Seven quantum particles joined as a network of 11 bonds: bounds from springs

Seven distinguishable particles of mass 1, except that number 3 has mass 4, move in the two-dimensional continuum at zero total momentum. They are bonded along 12, 14, 15, 23, 24, 25, 35, 36, 37, 45, 67, and H = Σpᵢ²/2mᵢ + Σ_bonds v(r), with ħ = 1. Bound the ground-state energy E for v = −1/√r and v = r.

Bounds are rounded outwards (lower ones down, upper ones up), and the constants in their formulas in the safe direction; error margins can move even an exact value by one in its last digit. Percentages come from the printed numbers.

If the kinetic energy is at least Σap², with each p conjugate to its bond, then E is at least the sum of the lowest levels e(a) of ap² + v. The naive split divides each particle's 1/2m equally among its bonds. Any springs kr²/2 on the bonds give a split that wastes nothing: if their ground state has ⟨r²⟩ = D on a bond, then a = kD²/2 and p = Σₗ⟨rₗ·r⟩pₗ/⟨r²⟩ (optimized Hall–Post). In the tables D, a and e are rounded down in turn, and sums count each bond of a row. For k = 1 the normal modes' z = ω² solve (z − 3)(z − 4)(z − 5)(z³ − 7z² + 12z − 5) = 0, and are 0.623, 1.73, 3, 4, 4.65, 5, so Σω = ΣD ≈ 10.23.
bonds | naive a | D | a
12, 15, 24, 45 | 1/6 + 1/8 = 7/24 | 0.95982 | 0.46062
14 | 1/6 + 1/6 = 1/3 | 0.99999 | 0.49999
23, 35 | 1/8 + 1/32 = 5/32 | 0.77904 | 0.30345
25 | 1/8 + 1/8 = 1/4 | 0.89442 | 0.39999
36, 37 | 1/32 + 1/4 = 9/32 | 0.89062 | 0.39660
67 | 1/4 + 1/4 = 1/2 | 1.15470 | 0.66666

For v = −1/√r, scaling gives e(a) ≥ −0.645655/a^(1/3). The best springs obey k ∝ 1/D^(5/4), solved by iteration (0.06 s) and rounded.
bond | naive e | e at k = 1 | tuned k | D | a | e
12 (×4) | −0.9736 | −0.8361 | 0.63 | 1.1867 | 0.4436 | −0.8466
14 | −0.9312 | −0.8135 | 0.57 | 1.2909 | 0.4749 | −0.8276
23 (×2) | −1.1988 | −0.9609 | 1 | 0.8228 | 0.3384 | −0.9266
25 | −1.0250 | −0.8763 | 0.76 | 1.0286 | 0.4020 | −0.8749
36 (×2) | −0.9855 | −0.8788 | 0.66 | 1.1435 | 0.4315 | −0.8545
67 | −0.8135 | −0.7391 | 0.43 | 1.6222 | 0.5657 | −0.7807
Summing over bonds gives E ≥ −11.0327 (naive), −9.4527 (k = 1) and −9.4318 (tuned k). Parabolas α + 0.303 kr²/2 that touch v lie above it, so envelope theory gives Σα + Σω ≤ −11.5034 + 8.3611 × √0.303, and E ≤ −6.9009. A Gaussian with variances sD has ⟨H⟩ ≤ 2.0903/s − 11.008/s^(1/4), so E ≤ −9.0486 at s = 0.693. Write it as exp(−ρ²/4s). Any function of this hyperradius ρ sees at most −0.69677∇² − 19.939/√ρ in 12 dimensions, the operator that reproduces those terms, so E ≤ −9.1223.
Thus −9.4318 ≤ E ≤ −9.1223. Relative to the best upper bound, the three splits fall short by 21%, 3.6% and 3.4%, and the envelope misses by 24%. Tuning the springs closes 6% of the gap left at k = 1.

For v = r, scaling gives e(a) ≥ 1.73721 a^(1/3). The best springs obey k ∝ 1/√D, solved by iteration (0.06 s) and rounded.
bond | naive e | e at k = 1 | tuned k | D | a | e
12 (×4) | 1.152 | 1.34163 | 0.88 | 1.01821 | 0.45617 | 1.33729
14 | 1.204 | 1.37881 | 0.86 | 1.07211 | 0.49425 | 1.37351
23 (×2) | 0.935 | 1.16738 | 1 | 0.79134 | 0.31310 | 1.17963
25 | 1.094 | 1.27997 | 0.92 | 0.93250 | 0.39999 | 1.27997
36 (×2) | 1.138 | 1.27635 | 0.91 | 0.94733 | 0.40833 | 1.28881
67 | 1.378 | 1.51758 | 0.79 | 1.26744 | 0.63452 | 1.49279
Summing over bonds gives E ≥ 12.430 (naive), 14.43034 (k = 1) and 14.43231 (tuned k). Parabolas α + 1.17 kr²/2 that touch v lie above it, so envelope theory gives Σα + Σω ≤ 5.239 + 9.673 × √1.17, and E ≤ 15.702. A Gaussian with variances sD has ⟨H⟩ ≤ 2.4181/s + 13.648 √s, so E ≤ 14.487 at s = 0.501. Functions of its hyperradius see at most −0.80604∇² + 4.0227 ρ in 12 dimensions, so E ≤ 14.474.
Thus 14.43231 ≤ E ≤ 14.474. Relative to the best upper bound, the three splits fall short by 14%, 0.30% and 0.29%, and the envelope misses by 8.5%. Tuning the springs closes 5% of the gap left at k = 1.